A one-dimensional cluster A₂B₂C with contact forces

The real line holds two bosons A of mass 2, two bosons B of mass 9 and one particle C of mass 2. H = Σpᵢ²/2mᵢ + Σgᵢⱼδ(xᵢ − xⱼ) over ten pairs (ħ = 1), where g(AA) = −2, g(AB) = −1, g(AC) = −2, g(BB) = −3 and g(BC) = 0. Is A₂B₂C stable, and where is the bottom E of its spectrum?

Decimal bounds, including those on the margin of stability, are rounded outwards (lower ones down, upper ones up). Percentages come from the printed bounds.

A pair of reduced mass μ has the cusp exp(−κ|x|), with κ = −μg: κ(AA) = 2 × 1 = 2, κ(AB) = 1 × 18/11 = 18/11, κ(AC) = 2 × 1 = 2, κ(BB) = 3 × 9/2 = 27/2 and κ(BC) = 0 × 18/11 = 0. So A₂ is bound at −½ × 2 × 2 = −2, AB is bound at −½ × 18/11 × 1 = −9/11, AC is bound at −½ × 2 × 2 = −2 and B₂ is bound at −½ × 27/2 × 3 = −81/4.

Hall–Post: the internal kinetic energy is the sum of the pairs' relative ones with weights (mᵢ + mⱼ)/24, and each weight divides that pair's energy. That gives E ≥ −2/(1/6) − 4 × (9/11)/(11/24) − 2 × 2/(1/6) − (81/4)/(3/4) = −8487/121 ≥ −70.1405.

Barta: E is at least the least Hψ/ψ of any positive ψ. The product ψ of the ten cusps cancels every δ, and decays in each gap at the rate a = Σκ of the pairs spanning it. With vᵢ = −∂ᵢ ln ψ/mᵢ, the 16 orderings up to reflection have
ordering | a | v | Hψ/ψ = −Σ½mv² | probability
AABBC | 80/11, 116/11, 457/22, 4 | −40/11, −18/11, −25/22, 41/22, 2 | −1819/44 | 0.1053
AABCB | 80/11, 116/11, 457/22, 369/22 | −40/11, −18/11, −25/22, 2, 41/22 | −1819/44 | 0.0251
AACBB | 80/11, 116/11, 72/11, 369/22 | −40/11, −18/11, 2, −25/22, 41/22 | −1819/44 | 0.0797
ABABC | 80/11, 457/22, 457/22, 4 | −40/11, −3/2, 0, 41/22, 2 | −1891/44 | 0.0534
ABACB | 80/11, 457/22, 457/22, 369/22 | −40/11, −3/2, 0, 2, 41/22 | −1891/44 | 0.0127
ABBAC | 80/11, 457/22, 80/11, 4 | −40/11, −3/2, 3/2, 18/11, 2 | −19433/484 | 0.1527
ABBCA | 80/11, 457/22, 80/11, 80/11 | −40/11, −3/2, 3/2, 0, 40/11 | −22601/484 | 0.0840
ABCAB | 80/11, 457/22, 457/22, 369/22 | −40/11, −3/2, 0, 2, 41/22 | −1891/44 | 0.0127
ABCBA | 80/11, 457/22, 457/22, 80/11 | −40/11, −3/2, 0, 3/2, 40/11 | −22601/484 | 0.0147
ACABB | 80/11, 80/11, 72/11, 369/22 | −40/11, 0, 4/11, −25/22, 41/22 | −1531/44 | 0.1155
ACBAB | 80/11, 80/11, 457/22, 369/22 | −40/11, 0, −3/2, 2, 41/22 | −1891/44 | 0.0364
BAABC | 369/22, 457/22, 457/22, 4 | −41/22, −2, 0, 41/22, 2 | −19001/484 | 0.0232
BAACB | 369/22, 457/22, 457/22, 369/22 | −41/22, −2, 0, 2, 41/22 | −19001/484 | 0.0055
BABAC | 369/22, 457/22, 80/11, 4 | −41/22, −2, 3/2, 18/11, 2 | −1603/44 | 0.0662
BACAB | 369/22, 457/22, 457/22, 369/22 | −41/22, −2, 0, 2, 41/22 | −19001/484 | 0.0028
BBAAC | 369/22, 72/11, 80/11, 4 | −41/22, 25/22, −4/11, 18/11, 2 | −113/4 | 0.2101
The least value, in ABBCA and ABCBA, proves E ≥ −22601/484 ≥ −46.6963. The probabilities go as 1/Πa, halved for ABCBA and BACAB with no separate mirror image, and averaging with their unrounded values gives E ≤ −37.9795.

The v need not be a gradient. Squaring ∂ᵢ + mᵢvᵢ proves E ≥ −max Σ½mv² whenever the separation speeds of two neighbours, before and after their exchange, add up to at least −2g: 4 for AA, 2 for AB, 4 for AC, 6 for BB and 0 for BC. The optimum rounds to this, with v reversed and negated in mirror images.
ordering | v | Σ½mv²
AABBC | −3.51, −1.51, −1.14, 1.86, 1.77 | 39.1495
AABCB | −3.73, −1.73, −0.99, 1.72, 1.81 | 39.0171
AACBB | −3.54, −1.54, 1.6, −1.11, 1.89 | 39.0821
ABABC | −3.22, −1.53, 0.1, 1.79, 1.95 | 39.1334
ABACB | −3.44, −1.42, −0.16, 1.95, 1.79 | 39.15395
ABBAC | −3.06, −1.63, 1.37, 1.68, 2.54 | 39.0397
ABBCA | −2.96, −1.53, 1.47, 0.04, 3.18 | 39.1337
ABCAB | −3.42, −1.41, −0.25, 1.64, 1.87 | 39.131
ABCBA | −3.2, −1.43, 0, 1.43, 3.2 | 38.8841
ACABB | −3.87, −1.03, −0.17, −0.94, 2.06 | 39.1391
ACBAB | −3.39, −0.26, −1.42, 1.35, 1.92 | 39.0448
BAABC | −1.96, −1.65, 0.35, 1.77, 2.18 | 38.98265
BAACB | −1.88, −1.9, 0.1, 2.21, 1.8 | 38.9889
BABAC | −2.02, −1.45, 1.3, 1.88, 2.75 | 39.1662
BACAB | −1.88, −1.89, 0, 1.89, 1.88 | 38.9538
BBAAC | −2.12, 0.88, 0.13, 2.13, 3.29 | 39.0875
In ABBAC, for instance, AB has 1.43 + 0.57 = 2 with BABAC, BB has 2 × 3 = 6, BA has 0.31 + 1.69 = 2 with ABABC and AC has 0.86 + 3.14 = 4 with ABBCA. Hence E ≥ −39.1662.

For an upper bound, let the rate in a gap depend freely on the two groups that it separates: a = 6.9 for A–AB₂C, 17.6 for B–A₂BC, 4.8 for C–A₂B₂, 10.4 for A₂–B₂C, 20.8 for AB–ABC, 8.2 for AC–AB₂, 8.4 for B₂–A₂C and 20.8 for BC–A₂B.
ordering | probability | v | Σ½mv² | contacts Σga
AABBC | 0.1212 | −3.45, −1.75, −52/45, 16/9, 2.4 | 40.96 | −13.8 − 10.4 − 62.4 = −86.6
AABCB | 0.0330 | −3.45, −1.75, −52/45, 1.6, 88/45 | 40.74 | −13.8 − 10.4 = −24.2
AACBB | 0.0818 | −3.45, −1.75, 1, −46/45, 88/45 | 37.88 | −13.8 − 20.8 − 52.8 = −87.4
ABABC | 0.0606 | −3.45, −139/90, 0, 16/9, 2.4 | 42.62 | −6.9 − 20.8 − 20.8 = −48.5
ABACB | 0.0165 | −3.45, −139/90, 0, 1.6, 88/45 | 42.41 | −6.9 − 20.8 − 41.6 = −69.3
ABBAC | 0.1537 | −3.45, −139/90, 1.4, 1.7, 2.4 | 40.11 | −6.9 − 62.4 − 8.2 − 9.6 = −87.1
ABBCA | 0.1069 | −3.45, −139/90, 1.4, 0.65, 3.45 | 43.78 | −6.9 − 62.4 − 13.8 = −83.1
ABCAB | 0.0165 | −3.45, −139/90, 0, 1.6, 88/45 | 42.41 | −6.9 − 41.6 − 17.6 = −66.1
ABCBA | 0.0211 | −3.45, −139/90, 0, 139/90, 3.45 | 45.27 | −6.9 − 6.9 = −13.8
ACABB | 0.1038 | −3.45, −0.65, −0.1, −46/45, 88/45 | 34.25 | −13.8 − 16.4 − 8.4 − 52.8 = −91.4
ACBAB | 0.0419 | −3.45, −0.65, −1.4, 1.6, 88/45 | 40.91 | −13.8 − 20.8 − 17.6 = −52.2
BAABC | 0.0238 | −88/45, −1.6, 0, 16/9, 2.4 | 39.75 | −17.6 − 41.6 − 20.8 = −80
BAACB | 0.0065 | −88/45, −1.6, 0, 1.6, 88/45 | 39.54 | −17.6 − 41.6 − 41.6 = −100.8
BABAC | 0.0603 | −88/45, −1.6, 1.4, 1.7, 2.4 | 37.24 | −17.6 − 20.8 − 8.2 − 9.6 = −56.2
BACAB | 0.0032 | −88/45, −1.6, 0, 1.6, 88/45 | 39.54 | −17.6 − 41.6 − 41.6 − 17.6 = −118.4
BBAAC | 0.1492 | −88/45, 46/45, 0.1, 1.7, 2.4 | 30.57 | −52.8 − 8.4 − 16.4 − 9.6 = −87.2
The unrounded entries give E ≤ −38.5969, and sums of 3, 8 and 24 such functions, with identical particles told apart and then symmetrized, give −38.6589, −38.7689 and −38.8025 (2.6 s).

Against E ≤ −38.8025, relative gaps are 81% for Hall–Post, 20% for Barta and 0.76% for the unrounded v, whose bound is −39.0956 (40 ms). Uncertified, the optimum's multipliers (and the trial state) give probability 0.163 (0.163) to ABBAC, 0.104 (0.130) to BBAAC and 0.139 (0.130) to AABBC, the trial state's three likeliest orderings, while ⟨δ⟩ is 3.60 (3.54) for AA, 4.19 (4.14) for AB, 3.16 (3.11) for AC, 13.86 (13.87) for BB and 2.63 (2.80) for BC.

The same bound on the fragments gives thresholds of at least −31.4921 for C + A₂B₂, −113/4 for B₂ + A₂C, at least −26.1267 for A + AB₂C, at least −25.4507 for AC + AB₂, at least −22.2501 for A₂ + B₂C, at least −11.5706 for B + A₂BC, at least −4.8697 for BC + A₂B and at least −3.9509 for AB + ABC. So A₂B₂C is stable, by at least 7.3104, or about 19% of |E|.